An off-centre donor in a parabolic dot

The confinement has ω_x = 2, ω_y = 2 and ω_z = 0.25. In effective atomic units and without spin, H = ½p² + 2(x − 1)² + 2y² + 0.03125z² − 1/r. Enclose E, the lowest level with even parity under y → −y and even parity under z → −z, in the 3D continuum.

Bounds, including intermediate ones, are rounded outwards (lower ones down, upper ones up). Gaps and percentages come from the printed numbers.

Expanded, H = H₀ − 1/r with H₀ = ½p² + 2ρ² + 0.03125z² − 4x + 2, where ρ² = x² + y². Its normal modes have Ω = 2 along x; Ω = 2 along y; Ω = 0.25 along z. So its spectrum in the sector starts at E₀ = 2.125.

Dropping the harmonic terms leaves the Coulomb level n = 1, so E ≥ −1/2. Giving 0.275p² to the attraction puts its level n = 1 at −0.5/0.55. Then H₀ − 0.275p² starts at 2.125·√0.45 ≥ 1.4254. Together, E ≥ 0.5163. From above, the trial function e^(−λr) with nℓ, abs(m) = 1s, 0 has ⟨H⟩ = 0.5λ² − λ + 2 + 4.03125/λ², and λ = 2 gives E ≤ 3.0079.

To prove E ≥ ε, show that H − ε has no negative eigenvalue. For a share t of the kinetic energy, write H − ε = [t(p² + λ²)/2 − 1/r] + W. The bracket is diagonal in the Sturmians, which are Coulomb functions with the common exponent λ and ⟨1/r⟩ = 1. Its entries are tλn − 1, with n = radial nodes + ℓ + 1, so only the first few are negative. If W ≥ 0, then W ≥ WP(PWP)⁻¹PW for any projector P (Aronszajn), and with P on a few Sturmians that leaves a finite matrix. For one function φ, with w = ⟨s, Wφ⟩ on each Sturmian s, the determinant changes sign, so that one negative eigenvalue is lifted, if ⟨φ, Wφ⟩ + Σw²/(tλn − 1) < 0. Sturmians left out of a table have w = 0.

Take t = 0.26, λ = 2.5 and ε = 0.98. Then H₀ − 0.13p² starts at 2.125·√0.74 ≥ 1.8279. That is at least ε + tλ²/2 = 1.7925, so W ≥ 0. For the single Sturmian φ with nℓ, abs(m) = 1s, 0,
  Wφ = [1.85/r − 2.105 + 2ρ² + 0.03125z² − 4x]φ.
The table has each operator's element between s and φ at λ = 1. By scaling, w is their sum with the weights −2.105/2.5 = −0.842, 2/2.5³ = 0.128, 0.03125/2.5³ = 0.002 and −4/2.5² = −0.64, plus 1.85 for s = φ.
s (nℓ, abs(m)) | overlap | ρ² | z² | x | w | tλn − 1 | w²/(tλn − 1)
1s, 0 | 1 | 2 | 1 | 0 | 1.266 | −0.35 | −4.579
2s, 0 | −√2/2 | −3√2 | −3√2/2 | 0 | 0.04808 | 0.3 | 0.0077
2p, 1 | 0 | 0 | 0 | −√2 | 0.9051 | 0.3 | 2.731
3s, 0 | 0 | 2√3 | √3 | 0 | 0.4469 | 0.95 | 0.2102
3p, 1 | 0 | 0 | 0 | √2/2 | −0.4525 | 0.95 | 0.2155
3d, 0 | 0 | −√6 | √6 | 0 | −0.3086 | 0.95 | 0.1002
4s, 0 | 0 | −1 | −1/2 | 0 | −0.1290 | 1.6 | 0.010
4d, 0 | 0 | 1 | −1 | 0 | 0.1260 | 1.6 | 0.0099
The last column and ⟨φ, Wφ⟩ = 1.266 add up to −0.029 < 0. That lifts the bracket's only negative entry, so E ≥ 0.98.

A mixture φ = Σ c·s does better, at t = 0.22, λ = 2.5 and ε = 1.154. Then H₀ − 0.11p² starts at 2.125·√0.78 ≥ 1.8767. That covers ε + tλ²/2 = 1.8415. With ⟨X⟩ for ⟨s, Xφ⟩ at λ = 2.5,
  w = ⟨s, Wφ⟩ = 1.95·n·c − 2.279⟨1⟩ + 2⟨ρ²⟩ + 0.03125⟨z²⟩ − 4⟨x⟩.
s (nℓ, abs(m)) | c | ⟨1⟩ | ⟨ρ²⟩ | ⟨z²⟩ | ⟨x⟩ | w | tλn − 1 | w²/(tλn − 1)
1s, 0 | 20 | 8.8485 | 3.3746 | 1.6873 | 1.3576 | 20.206 | −0.45 | −907.29
2s, 0 | −3 | −8.0569 | −8.1186 | −4.0593 | −2.8800 | 1.8176 | 0.1 | 33.037
2p, 1 | −6 | −4.8000 | −4.6080 | −1.1520 | −5.9655 | 2.1492 | 0.1 | 46.191
3s, 0 | 0 | 1.4697 | 8.1965 | 4.0982 | 2.3515 | 3.7656 | 0.65 | 21.815
3p, 1 | 0 | 2.40000 | 6.91200 | 1.72800 | 4.18274 | −8.3226 | 0.65 | 106.56
3d, 2 | 0 | 0 | 0 | 0 | 2.8800 | −11.520 | 0.65 | 204.17
3d, 0 | 0 | 0 | −4.79812 | 4.79812 | −1.66277 | −2.7952 | 0.65 | 12.020
4s, 0 | 0 | 0 | −3.7238 | −1.8619 | −0.67882 | −4.7905 | 1.2 | 19.124
4p, 1 | 0 | 0 | −4.3715 | −1.0929 | −0.75895 | −5.7414 | 1.2 | 27.470
4d, 2 | 0 | 0 | 0 | 0 | −1.17576 | 4.7030 | 1.2 | 18.432
4d, 0 | 0 | 0 | 2.9092 | −2.9092 | 0.67882 | 3.0122 | 1.2 | 7.5611
4f, 1 | 0 | 0 | 2.3796 | −2.3796 | 0 | 4.6848 | 1.2 | 18.289
5s, 0 | 0 | 0 | 0.60716 | 0.30358 | 0 | 1.2238 | 1.75 | 0.856
5p, 1 | 0 | 0 | 1.0304 | 0.25760 | 0 | 2.0689 | 1.75 | 2.45
5d, 0 | 0 | 0 | −0.50798 | 0.50798 | 0 | −1.0001 | 1.75 | 0.572
5f, 1 | 0 | 0 | −0.84130 | 0.84130 | 0 | −1.6563 | 1.75 | 1.57
Here Σ cw = 385.8 and the last column sums to −387.2. Their total is negative, so E ≥ 1.154.

Now P takes all Sturmians with n ≤ N. The upper bound is Rayleigh–Ritz's in the same shells, with its own λ, and both are checked in interval arithmetic.
N | functions | λ | t | lower | upper | gap/binding | seconds, given λ
1 | 1 | 2.7 | 0.23 | 1.00 | 3.1 | 2.5 | 0.03
2 | 3 | 2.5 | 0.222 | 1.180 | 1.79 | 0.72 | 0.03
3 | 7 | 3 | 0.16 | 1.226 | 1.49 | 0.31 | 0.02
5 | 22 | 3 | 0.1536 | 1.263 | 1.310 | 0.055 | 0.06
7 | 50 | 3 | 0.152 | 1.2714 | 1.2810 | 0.011 | 0.07
10 | 125 | 4 | 0.0935 | 1.27480 | 1.27575 | 0.0011 | 0.2
14 | 308 | 4 | 0.0935 | 1.275218 | 1.275250 | 3.8e-5 | 1
17 | 525 | 4 | 0.09349 | 1.2752323 | 1.2752361 | 4.5e-6 | 6
The binding energy obeys 0.8497639 ≤ E₀ − E ≤ 0.8497677, and relative gaps use its lower end. The earlier lower bounds fall short of the best upper one by 209% (free atom), 89% (shared kinetic energy), 35% (one-function projection) and 14% (mixture).

Keeping only the lowest angular momenta, at N = 14 and the same λ, with t searched afresh:
max ℓ | its weight in ψ at N = 17 (uncertified) | lower | upper
0 | 0.5445 | 0.85 | 2.9
1 | 0.3408 | 1.183 | 1.67
2 | 0.0735 | 1.243 | 1.41
3 | 0.0297 | 1.263 | 1.323
4 | 0.0073 | 1.2702 | 1.293

The best Ritz function's moments (uncertified), with the first trial's in brackets, are ⟨1/r⟩ ≈ 1.02 (2.00), ⟨x²⟩ ≈ 0.948 (0.250), ⟨y²⟩ ≈ 0.227 (0.250), ⟨z²⟩ ≈ 0.762 (0.250) and ⟨x⟩ ≈ 0.827 (0).

Other levels, bounded the same way:
sector | level | lower | upper | level − E ≥ | ≤
even in y, odd in z | 1 | 1.89759 | 1.89848 | 0.62235 | 0.62325
odd in y, even in z | 1 | 3.46082 | 3.46104 | 2.18558 | 2.18581
odd in y, odd in z | 1 | 3.9351 | 3.9383 | 2.6598 | 2.6631

The sector's lowest level of H + gx is concave in g, and its slope is the mean ⟨x⟩. So the chords between lower bounds at ±g and E ≤ 1.2752361 enclose that mean.
g | lower at g | lower at −g | mean ≥ | ≤
1 | 1.9645722 | 0.3028323 | 0.68 | 0.98
0.1 | 1.3564734 | 1.1911207 | 0.812 | 0.842
0.01 | 1.2834846 | 1.2669427 | 0.8248 | 0.8294